Two-electron density-matrix bounds for HCAsH, (7e, 7o)

The model geometry is planar Cs, with these bond lengths in Å: C–As 1.75; C–H1 1.09; As–H2 1.54. Angles: H1–C–As 139°, H2–As–C 96°. Dihedral: H1–C–As–H2 180°. H is the Coulomb Hamiltonian of 7 electrons in the 7 natural orbitals of a ²A′ CASSCF/cc-pVDZ solution, with 17 inner orbitals (13 a′, 4 a″) kept full. This finite model is defined by its integrals in double precision, and its lower bounds say nothing about the continuum.

Orbitals (Cs labels; main atomic weights):
1 (a′): σ(C–H1); C 2s 41%, H1 1s 37%
2 (a′): σ(C–As); C 2p 41%, As 4p 38%
3 (a″): π(C–As); As 4p 52%, C 2p 47%
4 (a′): on C; C 2p 83%, C 2s 10%
5 (a″): π*(C–As); C 2p 53%, As 4p 47%
6 (a′): σ*(C–As); As 4p 39%, C 2s 28%
7 (a′): σ*(C–H1); H1 1s 49%, C 2p 36%

The determinant Φ with occupations |2221000⟩ and unpaired spins up lies at −2273.0866 hartree. E is H's lowest doublet eigenvalue, in millihartree (mEh) from there, and −E will be called the correlation energy. How closely does each positivity condition bound E, and what does it forbid?

Energy bounds are rounded outwards (lower ones down, upper ones up). The gaps and percentages that follow come from the printed numbers, and are rounded down where marked ≥.

⟨H⟩ is linear in the one- and two-electron density matrices (the moments), so its minimum under conditions that every state obeys is a lower bound, here certified in interval arithmetic. The minimizing moments are called the optimum. With annihilators a, occupations n = a†a and their total N, ⟨B†B⟩ ≥ 0 for any linear combination B of monomials aa (D), a†a† (Q) or a†a (G). For aaa (T1) or a†aa (T2), the three-electron terms cancel in ⟨B†B + BB†⟩ ≥ 0. With S_z = S = 1/2, the sum rules are ⟨X(N↑ − 4)⟩ = ⟨X(N↓ − 3)⟩ = ⟨XS₊⟩ = 0 for X = 1 or a†a. They fix 6 ↑↑, 12 ↑↓ and 3 ↓↓ electron pairs, and 3, 12 and 6 hole pairs. The 923 distinct moments fill blocks of these sizes.
operators | A′ | A″
D, Q, ΔS_z = 0 | 29 | 20
D, Q, ΔS_z = ±1 | 11 | 10
G, ΔS_z = 0 | 58 | 40
G, ΔS_z = ±1 | 29 | 20
T1, ΔS_z = ±1/2 | 75 | 72
T1, ΔS_z = ±3/2 | 15 | 20
T2, ΔS_z = ±1/2 | 260 | 230
T2, ΔS_z = ±3/2 | 75 | 72

H couples Φ by V = 122 mEh to a function with occupations |2201200⟩ that lies Δ = 454 above it, so those two alone reach about Δ/2 − √(V² + Δ²/4) = −31. Full CI (404 ²A′ functions) gives a state Ψ with the leading weights |2221000⟩ 0.902, |2201200⟩ 0.042, |2211100⟩ 0.020, |2111110⟩ 0.0094, |0221002⟩ 0.0028, |2021020⟩ 0.0026 and occupations 1.978, 1.971, 1.875, 1.000, 0.127, 0.028, 0.021. Ψ proves E ≤ −84.973 and is numerically exact, so a lower bound's gap to that is its own slack. Among cheaper upper bounds, CISD (89 functions) gives −80.2, CISDT (239 functions) gives −81.4 and CISDTQ (361 functions) gives −84.913, with excitations counted by orbital occupations.

In the ladder, Pauli caps each spin orbital at one electron. An eigenvalue is the least value of a condition's mean square over B with coefficients of norm 1, and the last column has those below −10⁻⁵ of the next two conditions, at each optimum.
conditions | E ≥ | gap | gap over −E | seconds | eigenvalues
D | −2827 | 2742.027 | 3227% | 0.3 | Q −2.4, G −8.6
D+Pauli | −1656 | 1571.027 | 1849% | 0.3 | Q −1.0, G −4.0
DQ | −330 | 245.027 | 288% | 0.4 | G −0.85, T1 −0.23
DG | −101.48 | 16.507 | 19% | 0.5 | Q −0.033, T1 −0.033
DQG | −97.46 | 12.487 | 15% | 0.6 | T1 −0.0097, T2 −0.013
DQG+T1 | −88.03 | 3.057 | 3.6% | 1.0 | T2 −0.0023
DQG+T2 | −85.310 | 0.337 | 0.40% | 6.5 | T1 −0.00004
DQG+T1+T2 | −85.308 | 0.335 | 0.39% | 8.6 | –

D alone lets orbital 1 [σ(C–H1)] hold 3.37 electrons, and Pauli closes 43% of the D gap.

The D+Pauli optimum violates Q, for example on orbitals 2 [σ(C–As)] and 3 [π(C–As)]. For B = a†₂↓a†₃↑, B†B = (1−n₂↓)(1−n₃↑) = 1 − n₂↓ − n₃↑ + n₂↓n₃↑ has the mean 0.006 in Ψ, but −0.671 in that optimum. In all, Q closes 84% of the D+Pauli gap. Imposing this inequality alone gives E ≥ −1640, or 1.2% of the gain from Q. All of Q on these 2 orbitals gives E ≥ −1574, or 6.2% of that gain.

The DQ optimum violates G, for example on orbitals 2 [σ(C–As)], 3 [π(C–As)], 5 [π*(C–As)] and 6 [σ*(C–As)]. Take B₁ = a†₅↓a₃↓, B₂ = a†₃↑a₅↑ and B₃ = a†₂↓a₆↓.
rounded mean of | Ψ | DQ
B₁†B₁ = n₃↓(1−n₅↓) = n₃↓ − n₃↓n₅↓ | 0.929 | 0.852
B₂†B₂ = (1−n₃↑)n₅↑ = n₅↑ − n₃↑n₅↑ | 0.055 | 0.095
B₃†B₃ = (1−n₂↓)n₆↓ = n₆↓ − n₂↓n₆↓ | 0.009 | 0.074
B₁†B₂ = a†₃↓a₅↓a†₃↑a₅↑ = a†₃↑a†₃↓a₅↓a₅↑ | −0.199 | −0.326
B₁†B₃ = a†₃↓a₅↓a†₂↓a₆↓ = −a†₂↓a†₃↓a₆↓a₅↓ | −0.031 | −0.242
B₂†B₃ = a†₅↑a₃↑a†₂↓a₆↓ = −a†₂↓a†₅↑a₆↓a₃↑ | 0.009 | −0.005
For B = B₁ + 2B₂ + 2B₃, the last column gives ⟨B†B⟩ = 0.852 + 4×0.095 + 4×0.074 − 4×0.326 − 4×0.242 − 8×0.005 = −0.784, against 0.337 in Ψ. In all, G closes 95% of the DQ gap. Imposing this 3×3 block alone gives E ≥ −323, or 3.0% of the gain from G. All of G on these 4 orbitals gives E ≥ −291, or 17% of that gain.

The DG optimum violates Q, for example on orbitals 1 [σ(C–H1)], 3 [π(C–As)] and 5 [π*(C–As)]. Take B₁ = a†₅↑a†₅↓, B₂ = a†₃↑a†₃↓ and B₃ = a†₁↑a†₁↓.
rounded mean of | Ψ | DG
B₁†B₁ = (1−n₅↑)(1−n₅↓) = 1 − n₅↑ − n₅↓ + n₅↑n₅↓ | 0.918 | 0.908
B₂†B₂ = (1−n₃↑)(1−n₃↓) = 1 − n₃↑ − n₃↓ + n₃↑n₃↓ | 0.044 | 0.048
B₃†B₃ = (1−n₁↑)(1−n₁↓) = 1 − n₁↑ − n₁↓ + n₁↑n₁↓ | 0.006 | 0.011
B₁†B₂ = a₅↓a₅↑a†₃↑a†₃↓ = a†₃↑a†₃↓a₅↓a₅↑ | −0.199 | −0.207
B₁†B₃ = a₅↓a₅↑a†₁↑a†₁↓ = a†₁↑a†₁↓a₅↓a₅↑ | −0.021 | −0.079
B₂†B₃ = a₃↓a₃↑a†₁↑a†₁↓ = a†₁↑a†₁↓a₃↓a₃↑ | 0.005 | −0.002
For B = B₁ + 3B₂ + 3B₃, the last column gives ⟨B†B⟩ = 0.908 + 9×0.048 + 9×0.011 − 6×0.207 − 6×0.079 − 18×0.002 = −0.313, against 0.138 in Ψ. In all, Q closes 24% of the DG gap. Imposing this 3×3 block alone gives E ≥ −100.87, or 15% of the gain from Q. All of Q on these 3 orbitals gives E ≥ −100.77, or 18% of that gain.

The DQG optimum violates T1, for example on orbitals 1 [σ(C–H1)], 5 [π*(C–As)] and 7 [σ*(C–H1)]. For B = a₇↑a₅↑a₁↓ (braces are anticommutators), {B†, B} = n₁↓n₅↑n₇↑ + (1−n₁↓)(1−n₅↑)(1−n₇↑) = 1 − n₁↓ − n₅↑ − n₇↑ + n₁↓n₅↑ + n₁↓n₇↑ + n₅↑n₇↑ has the mean 0.004 in Ψ, but −0.002 in that optimum. In all, T1 closes 76% of the DQG gap. Imposing this inequality alone gives E ≥ −97.44, or 0.2% of the gain from T1. All of T1 on these 3 orbitals gives E ≥ −97.40, or 0.6% of that gain.

The DQG optimum violates T2, for example on orbitals 1 [σ(C–H1)] and 3 [π(C–As)]. For B = a†₁↓a₃↑a₁↑, {B†, B} = n₁↑(1−n₁↓)n₃↑ + (1−n₁↑)n₁↓(1−n₃↑) = n₁↓ − n₁↑n₁↓ + n₁↑n₃↑ − n₁↓n₃↑ has the mean 0.0039 in Ψ, but −0.0017 in that optimum. In all, T2 closes 97% of the DQG gap. Imposing this inequality alone gains next to nothing. All of T2 on these 2 orbitals gains next to nothing.

T2 closes 89% of the DQG+T1 gap. Its eigenvalue −0.0023 at that optimum belongs to B = 0.63 a†₅↑a₅↓a₃↑ + 0.33 n₅↓a₃↓ − 0.26 a†₆↑a₅↓a₂↑ − 0.23 n₅↑a₃↓ + 0.20 a†₁↑a₃↑a₁↓ + …

The optima's moments, here and above, are uncertified. In this selection, n with no arrow counts both spins, and S is an orbital's spin.
rounded mean of | Ψ | DQG+T1+T2 | DQG+T1 | DQG | DQ
n₁ | 1.978 | 1.978 | 1.977 | 1.971 | 1.855
n₂ | 1.971 | 1.971 | 1.967 | 1.966 | 1.816
n₃ | 1.875 | 1.875 | 1.871 | 1.860 | 1.760
n₄ | 1.000 | 1.000 | 1.002 | 1.002 | 1.013
n₅ | 0.127 | 0.127 | 0.131 | 0.141 | 0.238
n₆ | 0.028 | 0.029 | 0.031 | 0.033 | 0.172
n₇ | 0.021 | 0.021 | 0.022 | 0.028 | 0.146
a†₅↑a†₅↓a₃↓a₃↑ | −0.199 | −0.199 | −0.200 | −0.204 | −0.326
a†₇↑a†₇↓a₁↓a₁↑ | −0.056 | −0.056 | −0.058 | −0.068 | −0.093
a†₆↑a†₆↓a₂↓a₂↑ | −0.055 | −0.055 | −0.057 | −0.067 | −0.125
S₃·S₄ | −0.011 | −0.011 | −0.012 | −0.014 | 0.027
S₄·S₅ | −0.010 | −0.010 | −0.010 | −0.013 | 0.034

So −85.308 ≤ E ≤ −84.973. CISD provably holds at least 80.2/97.46 ≥ 82.2% of the correlation energy by DQG, and 80.2/85.308 ≥ 94.0% by DQG+T1+T2.